# Squares that vanish on the high-spin state: the two half-filled orbitals of CAs⁺ at 1.45 Å, taken as a triplet

CAs⁺, with its nuclei 1.45 Å apart along z. We keep 2 electrons in 2 localized ROHF/def2-SVP orbitals of the triplet, and freeze the other 36. Half filled in the mean field: 1 = sp(C), 2 = πy(C–As).

H = Σ h_pq E_pq + ½ Σ (pq|rs) (E_pq E_rs − δ_qr E_ps), where E_pq = a†_p↑ a_q↑ + a†_p↓ a_q↓. It is defined by these rounded integrals, in millihartree, with h_pq = h_qp and (pq|rs) = (qp|rs) = (rs|pq). Any others are zero.
h11 = −1280, h22 = −1222
(11|11) = 652, (11|22) = 455, (22|22) = 481
(12|12) = 30

Proved bounds are rounded outwards. Means, estimates and other approximate numbers below are rounded one at a time, so a list of them can miss its exact total in the last digit, and one that shows as zero may just be small.

The determinant |↑↑⟩, with every spin up, is the only one with its spin, so it is an exact eigenstate. Its energy is E₀ = −1280 − 1222 + 455 − 30 = −2077. Is it the lowest state of 2 electrons, and by how much? The aim is to decide that by writing H − E₀ as a sum of squares |A|² = A†A with nothing left over.

Diagonalizing in floating point finds no lower state, so try to prove that there is none.

## Which squares can appear

The squares must add up to zero in this state, so each A must annihilate it. Write E12 for E_pq with p = 1 and q = 2, n1 = E11 and T12 = E12 + E21. The state has no singlet pair to remove and no room to add one, so P_pp = a_p↓ a_p↑ and P_pq = a_q↓ a_p↑ + a_p↓ a_q↑ annihilate it, and so do their adjoints. No electron can move either, so E_pq − δ_pq annihilates it too. Operators that remove a triplet pair don't, so the repulsion of triplet pairs has to be disposed of in some other way. Between the pairs pq and rs it is (pr|qs) − (ps|qr), with the lower triangle
12: 425

## Cancelling the triplet repulsion

Each electron has one partner, so for any symmetric matrix λ we may subtract λ(1) + λ(2) from the repulsion of every pair if we add λ to h. With one triplet pair, half its repulsion on the diagonal of λ cancels it:
λ11 = 212.5, λ22 = 212.5

What remains is H − E₀ = Σ M_xy P_x†P_y + f. Between the pairs pq and rs, M is half of (pr|qs) + (ps|qr) for the shifted repulsion:
P11: 227
P22: 30, 56
P12: 0, 0, 30
The one-electron part f vanishes in the high-spin state. With its highest level taken as zero, it is
f = 58 − 58 n1

## Paying for the one-electron part

Let N_s = Σ |P_pp|² + ½ Σ_{p<q} |P_pq|² count the singlet pairs. It equals (2 − S(S + 1))/2 for total spin S, and so does the same sum for the adjoints. Call the margin of a matrix the largest γ for which its quadratic form is still a sum of squares after subtracting γ N_s. It is the lowest eigenvalue between normalized pairs, which we round down and check exactly. M has the margin 50.8, but f favours pairing the electrons in its lowest eigenvectors, and has to be paid for first.

The squares of the adjoints supply one-electron terms. For different p, q and r,
P_pp P_pp† − P_pp† P_pp = 1 − n_p
P_pq P_pq† − P_pq† P_pq = 2 − n_p − n_q
P_pq P_pp† − P_pp† P_pq = −E_pq
So look for a symmetric Q with Σ Q_xy (P_y P_x† − P_x† P_y) = f, up to a multiple of the fixed number of electrons. Then what remains is Σ Q_xy P_y P_x† + Σ (M − Q)_xy P_x†P_y. The simplest solution pays for each level with its own P_pp, and for each hop with the P_pp of the lower of its two orbitals:
Q(P11, P11) = 58
Q has the margin 0 and M − Q has 48.5, so H − E₀ ≥ 48.5 N_s.

There are more unknowns than equations, so the other pairs can share the load. A numerical search for the largest total margin reaches about 50.9 (computed, not proved), and its rounded Q is
Q(P11, P11) = 60, Q(P22, P22) = 2, Q(P11, P22) = 10
Q has the margin 0 and M − Q has 50.5, so H − E₀ ≥ 50.5 N_s.

## Result

So it is proved that the multiplet with S = 1 is the only ground state of this Hamiltonian, as Hund's first rule would suggest, with the energy −2077 exactly, and that every other spin lies above it by at least the amount in the table. Only these orbitals take part, and they were optimized for one spin, so this doesn't settle the molecule's own spin.
The last column comes from diagonalizing in floating point, and isn't part of the proof.

| S | N_s | lower bound on its energy minus E₀ | computed |
| --- | --- | --- | --- |
| 0 | 1 | 50.5 | 60.0 |

# The same method for the two half-filled orbitals of CAs⁺ at 2.15 Å, taken as a triplet

CAs⁺, with its nuclei 2.15 Å apart along z. We keep 2 electrons in 2 localized ROHF/def2-SVP orbitals of the triplet, and freeze the other 36. Half filled in the mean field: 1 = σ(C–As), 2 = py(C).

H = Σ h_pq E_pq + ½ Σ (pq|rs) (E_pq E_rs − δ_qr E_ps), where E_pq = a†_p↑ a_q↑ + a†_p↓ a_q↓. It is defined by these rounded integrals, in millihartree, with h_pq = h_qp and (pq|rs) = (qp|rs) = (rs|pq). Any others are zero.
h11 = −1236, h22 = −1188
(11|11) = 541, (11|22) = 489, (22|22) = 570
(12|12) = 38

The determinant |↑↑⟩, with every spin up, is the only one with its spin, so it is an exact eigenstate. Its energy is E₀ = −1236 − 1188 + 489 − 38 = −1973. Is it the lowest state of 2 electrons, and by how much? The aim is to decide that by writing H − E₀ as a sum of squares |A|² = A†A with nothing left over.

Diagonalizing in floating point finds no lower state, so try to prove that there is none.

## Which squares can appear

The state has no singlet pair to remove and no room to add one, so P_pp = a_p↓ a_p↑ and P_pq = a_q↓ a_p↑ + a_p↓ a_q↑ annihilate it, and so do their adjoints. Operators that remove a triplet pair don't, so the repulsion of triplet pairs has to be disposed of in some other way. Between the pairs pq and rs it is (pr|qs) − (ps|qr), with the lower triangle
12: 451

## Cancelling the triplet repulsion

Each electron has one partner, so for any symmetric matrix λ we may subtract λ(1) + λ(2) from the repulsion of every pair if we add λ to h. With one triplet pair, half its repulsion on the diagonal of λ cancels it:
λ11 = 225.5, λ22 = 225.5

What remains is H − E₀ = Σ M_xy P_x†P_y + f. Between the pairs pq and rs, M is half of (pr|qs) + (ps|qr) for the shifted repulsion:
P11: 90
P22: 38, 119
P12: 0, 0, 38
The one-electron part f vanishes in the high-spin state. With its highest level taken as zero, it is
f = 48 − 48 n1

## Paying for the one-electron part

Let N_s = Σ |P_pp|² + ½ Σ_{p<q} |P_pq|² count the singlet pairs. It equals (2 − S(S + 1))/2 for total spin S, and so does the same sum for the adjoints. M has the margin 63.8, but f favours pairing the electrons in its lowest eigenvectors, and has to be paid for first.

The simplest solution pays for each level with its own P_pp, and for each hop with the P_pp of the lower of its two orbitals:
Q(P11, P11) = 48
Q has the margin 0 and M − Q has 26.4, so H − E₀ ≥ 26.4 N_s.

A numerical search for the largest total margin reaches about 31.4 (computed, not proved), and its rounded Q is
Q(P11, P11) = 52, Q(P22, P22) = 4, Q(P11, P22) = 14
Q has the margin 0 and M − Q has 31.1, so H − E₀ ≥ 31.1 N_s.

## Result

So it is proved that the multiplet with S = 1 is the only ground state of this Hamiltonian, as Hund's first rule would suggest, with the energy −1973 exactly, and that every other spin lies above it by at least the amount in the table. Only these orbitals take part, and they were optimized for one spin, so this doesn't settle the molecule's own spin.
The last column comes from diagonalizing in floating point, and isn't part of the proof.

| S | N_s | lower bound on its energy minus E₀ | computed |
| --- | --- | --- | --- |
| 0 | 1 | 31.1 | 31.4 |

# The same method for the two half-filled orbitals of CAs⁺ at 3.55 Å, taken as a triplet

CAs⁺, with its nuclei 3.55 Å apart along z. We keep 2 electrons in 2 localized ROHF/def2-SVP orbitals of the triplet, and freeze the other 36. Half filled in the mean field: 1 = pz(C), 2 = py(C).

H = Σ h_pq E_pq + ½ Σ (pq|rs) (E_pq E_rs − δ_qr E_ps), where E_pq = a†_p↑ a_q↑ + a†_p↓ a_q↓. It is defined by these rounded integrals, in millihartree, with h_pq = h_qp and (pq|rs) = (qp|rs) = (rs|pq). Any others are zero.
h11 = −1084, h22 = −1091
(11|11) = 542, (11|22) = 506, (22|22) = 590
(12|12) = 29

The determinant |↑↑⟩, with every spin up, is the only one with its spin, so it is an exact eigenstate. Its energy is E₀ = −1084 − 1091 + 506 − 29 = −1698. Is it the lowest state of 2 electrons, and by how much? The aim is to decide that by writing H − E₀ as a sum of squares |A|² = A†A with nothing left over.

Diagonalizing in floating point finds no lower state, so try to prove that there is none.

## Which squares can appear

The state has no singlet pair to remove and no room to add one, so P_pp = a_p↓ a_p↑ and P_pq = a_q↓ a_p↑ + a_p↓ a_q↑ annihilate it, and so do their adjoints. Operators that remove a triplet pair don't, so the repulsion of triplet pairs has to be disposed of in some other way. Between the pairs pq and rs it is (pr|qs) − (ps|qr), with the lower triangle
12: 477

## Cancelling the triplet repulsion

Each electron has one partner, so for any symmetric matrix λ we may subtract λ(1) + λ(2) from the repulsion of every pair if we add λ to h. With one triplet pair, half its repulsion on the diagonal of λ cancels it:
λ11 = 238.5, λ22 = 238.5

What remains is H − E₀ = Σ M_xy P_x†P_y + f. Between the pairs pq and rs, M is half of (pr|qs) + (ps|qr) for the shifted repulsion:
P11: 65
P22: 29, 113
P12: 0, 0, 29
The one-electron part f vanishes in the high-spin state. With its highest level taken as zero, it is
f = 7 − 7 n2

## Paying for the one-electron part

Let N_s = Σ |P_pp|² + ½ Σ_{p<q} |P_pq|² count the singlet pairs. It equals (2 − S(S + 1))/2 for total spin S, and so does the same sum for the adjoints. M has the margin 51.3, but f favours pairing the electrons in its lowest eigenvectors, and has to be paid for first.

The simplest solution pays for each level with its own P_pp, and for each hop with the P_pp of the lower of its two orbitals:
Q(P22, P22) = 7
Q has the margin 0 and M − Q has 49.9, so H − E₀ ≥ 49.9 N_s.

A numerical search for the largest total margin reaches about 51.4 (computed, not proved), and its rounded Q gains only 1.2 over the simplest solution, so we keep the simplest one.

## Result

So it is proved that the multiplet with S = 1 is the only ground state of this Hamiltonian, as Hund's first rule would suggest, with the energy −1698 exactly, and that every other spin lies above it by at least the amount in the table. Only these orbitals take part, and they were optimized for one spin, so this doesn't settle the molecule's own spin.
The last column comes from diagonalizing in floating point, and isn't part of the proof.

| S | N_s | lower bound on its energy minus E₀ | computed |
| --- | --- | --- | --- |
| 0 | 1 | 49.9 | 55.4 |

# The same method for the three half-filled orbitals of CoS²⁺ at 1.72 Å, taken as a quartet

CoS²⁺, with its nuclei 1.72 Å apart along z. We keep 3 electrons in 3 localized ROHF/def2-SVP orbitals of the quartet, and freeze the other 38. Half filled in the mean field: 1 = dx²−y²(Co), 2 = px(S), 3 = py(S).

H = Σ h_pq E_pq + ½ Σ (pq|rs) (E_pq E_rs − δ_qr E_ps), where E_pq = a†_p↑ a_q↑ + a†_p↓ a_q↓. It is defined by these rounded integrals, in millihartree, with h_pq = h_qp and (pq|rs) = (qp|rs) = (rs|pq). Any others are zero.
h11 = −1884, h22 = −1711, h33 = −1711
(11|11) = 975, (11|22) = 322, (11|33) = 322, (22|22) = 473, (22|33) = 423, (33|33) = 473
(12|12) = 3, (13|13) = 3, (23|23) = 25

The determinant |↑↑↑⟩, with every spin up, is the only one with its spin, so it is an exact eigenstate. Its energy is E₀ = −1884 − 1711 − 1711 + 322 + 322 + 423 − 3 − 3 − 25 = −4270. Is it the lowest state of 3 electrons, and by how much? The aim is to decide that by writing H − E₀ as a sum of squares |A|² = A†A with nothing left over.

Diagonalizing in floating point finds no lower state, so try to prove that there is none.

## Which squares can appear

The state has no singlet pair to remove and no room to add one, so P_pp = a_p↓ a_p↑ and P_pq = a_q↓ a_p↑ + a_p↓ a_q↑ annihilate it, and so do their adjoints. Operators that remove a triplet pair don't, so the repulsion of triplet pairs has to be disposed of in some other way. Between the pairs pq and rs it is (pr|qs) − (ps|qr), with the lower triangle
12: 319
13: 0, 319
23: 0, 0, 398

## Cancelling the triplet repulsion

Each electron has two partners, so for any symmetric matrix λ we may subtract λ(1) + λ(2) from the repulsion of every pair if we add 2 λ to h. With three orbitals, λ has just as many elements as the triplet matrix, and cancels it exactly. The diagonal needs λ_pp + λ_qq = (pp|qq) − (pq|pq), and the rest λ_pq = (pq|rr) − (pr|rq), where r is the third orbital:
λ11 = 120, λ22 = 199, λ33 = 199

What remains is H − E₀ = Σ M_xy P_x†P_y + f. Between the pairs pq and rs, M is half of (pr|qs) + (ps|qr) for the shifted repulsion:
P11: 735
P22: 3, 75
P33: 3, 25, 75
P12: 0, 0, 0, 3
P13: 0, 0, 0, 0, 3
P23: 0, 0, 0, 0, 0, 25
The one-electron part f vanishes in the high-spin state. With its highest level taken as zero, it is
f = 331 − 331 n1

## Paying for the one-electron part

Let N_s = Σ |P_pp|² + ½ Σ_{p<q} |P_pq|² count the singlet pairs. It equals (3.75 − S(S + 1))/2 for total spin S, and so does the same sum for the adjoints. M has the margin 6, but f favours pairing the electrons in its lowest eigenvectors, and has to be paid for first.

For different p, q and r,
P_pp P_pp† − P_pp† P_pp = 1 − n_p
P_pq P_pq† − P_pq† P_pq = 2 − n_p − n_q
P_pq P_pp† − P_pp† P_pq = −E_pq
P_rq P_rp† − P_rp† P_rq = −E_pq
The simplest solution pays for each level with its own P_pp, and for each hop with the P_pp of the lower of its two orbitals:
Q(P11, P11) = 331
Q has the margin 0 and M − Q has 6, so H − E₀ ≥ 6 N_s.

A numerical search for the largest total margin reaches about 6.0 (computed, not proved), and its rounded Q gains nothing over the simplest solution, so we keep the simplest one.

## Result

So it is proved that the multiplet with S = 3/2 is the only ground state of this Hamiltonian, as Hund's first rule would suggest, with the energy −4270 exactly, and that every other spin lies above it by at least the amount in the table. Only these orbitals take part, and they were optimized for one spin, so this doesn't settle the molecule's own spin.
The last column comes from diagonalizing in floating point, and isn't part of the proof.

| S | N_s | lower bound on its energy minus E₀ | computed |
| --- | --- | --- | --- |
| 1/2 | 1.5 | 9 | 9.0 |

# The same method for the three half-filled orbitals of CoS²⁺ at 1.96 Å, taken as a quartet

CoS²⁺, with its nuclei 1.96 Å apart along z. We keep 3 electrons in 3 localized ROHF/def2-SVP orbitals of the quartet, and freeze the other 38. Half filled in the mean field: 1 = dx²−y²(Co), 2 = px(S), 3 = py(S).

H = Σ h_pq E_pq + ½ Σ (pq|rs) (E_pq E_rs − δ_qr E_ps), where E_pq = a†_p↑ a_q↑ + a†_p↓ a_q↓. It is defined by these rounded integrals, in millihartree, with h_pq = h_qp and (pq|rs) = (qp|rs) = (rs|pq). Any others are zero.
h11 = −1779, h22 = −1654, h33 = −1654
(11|11) = 980, (11|22) = 268, (11|33) = 268, (22|22) = 486, (22|33) = 433, (33|33) = 486
(12|12) = 1, (13|13) = 1, (23|23) = 27

The determinant |↑↑↑⟩, with every spin up, is the only one with its spin, so it is an exact eigenstate. Its energy is E₀ = −1779 − 1654 − 1654 + 268 + 268 + 433 − 1 − 1 − 27 = −4147. Is it the lowest state of 3 electrons, and by how much? The aim is to decide that by writing H − E₀ as a sum of squares |A|² = A†A with nothing left over.

Diagonalizing in floating point finds no lower state, so try to prove that there is none.

## Which squares can appear

The state has no singlet pair to remove and no room to add one, so P_pp = a_p↓ a_p↑ and P_pq = a_q↓ a_p↑ + a_p↓ a_q↑ annihilate it, and so do their adjoints. Operators that remove a triplet pair don't, so the repulsion of triplet pairs has to be disposed of in some other way. Between the pairs pq and rs it is (pr|qs) − (ps|qr), with the lower triangle
12: 267
13: 0, 267
23: 0, 0, 406

## Cancelling the triplet repulsion

Each electron has two partners, so for any symmetric matrix λ we may subtract λ(1) + λ(2) from the repulsion of every pair if we add 2 λ to h. The diagonal needs λ_pp + λ_qq = (pp|qq) − (pq|pq), and the rest λ_pq = (pq|rr) − (pr|rq), where r is the third orbital:
λ11 = 64, λ22 = 203, λ33 = 203

What remains is H − E₀ = Σ M_xy P_x†P_y + f. Between the pairs pq and rs, M is half of (pr|qs) + (ps|qr) for the shifted repulsion:
P11: 852
P22: 1, 80
P33: 1, 27, 80
P12: 0, 0, 0, 1
P13: 0, 0, 0, 0, 1
P23: 0, 0, 0, 0, 0, 27
The one-electron part f vanishes in the high-spin state. With its highest level taken as zero, it is
f = 403 − 403 n1

## Paying for the one-electron part

Let N_s = Σ |P_pp|² + ½ Σ_{p<q} |P_pq|² count the singlet pairs. It equals (3.75 − S(S + 1))/2 for total spin S, and so does the same sum for the adjoints. M has the margin 2, but f favours pairing the electrons in its lowest eigenvectors, and has to be paid for first.

The simplest solution pays for each level with its own P_pp, and for each hop with the P_pp of the lower of its two orbitals:
Q(P11, P11) = 403
Q has the margin 0 and M − Q has 2, so H − E₀ ≥ 2 N_s.

A numerical search for the largest total margin reaches about 2.0 (computed, not proved), and its rounded Q gains nothing over the simplest solution, so we keep the simplest one.

## Result

So it is proved that the multiplet with S = 3/2 is the only ground state of this Hamiltonian, as Hund's first rule would suggest, with the energy −4147 exactly, and that every other spin lies above it by at least the amount in the table. Only these orbitals take part, and they were optimized for one spin, so this doesn't settle the molecule's own spin.
The last column comes from diagonalizing in floating point, and isn't part of the proof.

| S | N_s | lower bound on its energy minus E₀ | computed |
| --- | --- | --- | --- |
| 1/2 | 1.5 | 3 | 3.0 |

# The same method for the three half-filled orbitals of CoS²⁺ at 4.05 Å, taken as a quartet

CoS²⁺, with its nuclei 4.05 Å apart along z. We keep 3 electrons in 3 localized ROHF/def2-SVP orbitals of the quartet, and freeze the other 38. Half filled in the mean field: 1 = pz(S), 2 = px(S), 3 = py(S).

H = Σ h_pq E_pq + ½ Σ (pq|rs) (E_pq E_rs − δ_qr E_ps), where E_pq = a†_p↑ a_q↑ + a†_p↓ a_q↓. It is defined by these rounded integrals, in millihartree, with h_pq = h_qp and (pq|rs) = (qp|rs) = (rs|pq). Any others are zero.
h11 = −1851, h22 = −1846, h33 = −1846
(11|11) = 510, (11|22) = 454, (11|33) = 454, (22|22) = 513, (22|33) = 455, (33|33) = 513
(12|12) = 29, (13|13) = 29, (23|23) = 29

The determinant |↑↑↑⟩, with every spin up, is the only one with its spin, so it is an exact eigenstate. Its energy is E₀ = −1851 − 1846 − 1846 + 454 + 454 + 455 − 29 − 29 − 29 = −4267. Is it the lowest state of 3 electrons, and by how much? The aim is to decide that by writing H − E₀ as a sum of squares |A|² = A†A with nothing left over.

Diagonalizing in floating point finds no lower state, so try to prove that there is none.

## Which squares can appear

The state has no singlet pair to remove and no room to add one, so P_pp = a_p↓ a_p↑ and P_pq = a_q↓ a_p↑ + a_p↓ a_q↑ annihilate it, and so do their adjoints. Operators that remove a triplet pair don't, so the repulsion of triplet pairs has to be disposed of in some other way. Between the pairs pq and rs it is (pr|qs) − (ps|qr), with the lower triangle
12: 425
13: 0, 425
23: 0, 0, 426

## Cancelling the triplet repulsion

Each electron has two partners, so for any symmetric matrix λ we may subtract λ(1) + λ(2) from the repulsion of every pair if we add 2 λ to h. The diagonal needs λ_pp + λ_qq = (pp|qq) − (pq|pq), and the rest λ_pq = (pq|rr) − (pr|rq), where r is the third orbital:
λ11 = 212, λ22 = 213, λ33 = 213

What remains is H − E₀ = Σ M_xy P_x†P_y + f. Between the pairs pq and rs, M is half of (pr|qs) + (ps|qr) for the shifted repulsion:
P11: 86
P22: 29, 87
P33: 29, 29, 87
P12: 0, 0, 0, 29
P13: 0, 0, 0, 0, 29
P23: 0, 0, 0, 0, 0, 29
The one-electron part f vanishes in the high-spin state. With its highest level taken as zero, it is
f = 7 − 7 n1

## Paying for the one-electron part

Let N_s = Σ |P_pp|² + ½ Σ_{p<q} |P_pq|² count the singlet pairs. It equals (3.75 − S(S + 1))/2 for total spin S, and so does the same sum for the adjoints. M has the margin 57.3, but f favours pairing the electrons in its lowest eigenvectors, and has to be paid for first.

The simplest solution pays for each level with its own P_pp, and for each hop with the P_pp of the lower of its two orbitals:
Q(P11, P11) = 7
Q has the margin 0 and M − Q has 52.5, so H − E₀ ≥ 52.5 N_s.

A numerical search for the largest total margin reaches about 56.4 (computed, not proved), and its rounded Q is
Q(P11, P11) = 16, Q(P22, P22) = 10, Q(P33, P33) = 10, Q(P12, P12) = 1, Q(P13, P13) = 1, Q(P11, P22) = 13, Q(P11, P33) = 13, Q(P22, P33) = 10
Q has the margin −0.5 and M − Q has 56, so H − E₀ ≥ 55.5 N_s.

## Result

So it is proved that the multiplet with S = 3/2 is the only ground state of this Hamiltonian, as Hund's first rule would suggest, with the energy −4267 exactly, and that every other spin lies above it by at least the amount in the table. Only these orbitals take part, and they were optimized for one spin, so this doesn't settle the molecule's own spin.
The last column comes from diagonalizing in floating point, and isn't part of the proof.

| S | N_s | lower bound on its energy minus E₀ | computed |
| --- | --- | --- | --- |
| 1/2 | 1.5 | 83.25 | 85.5 |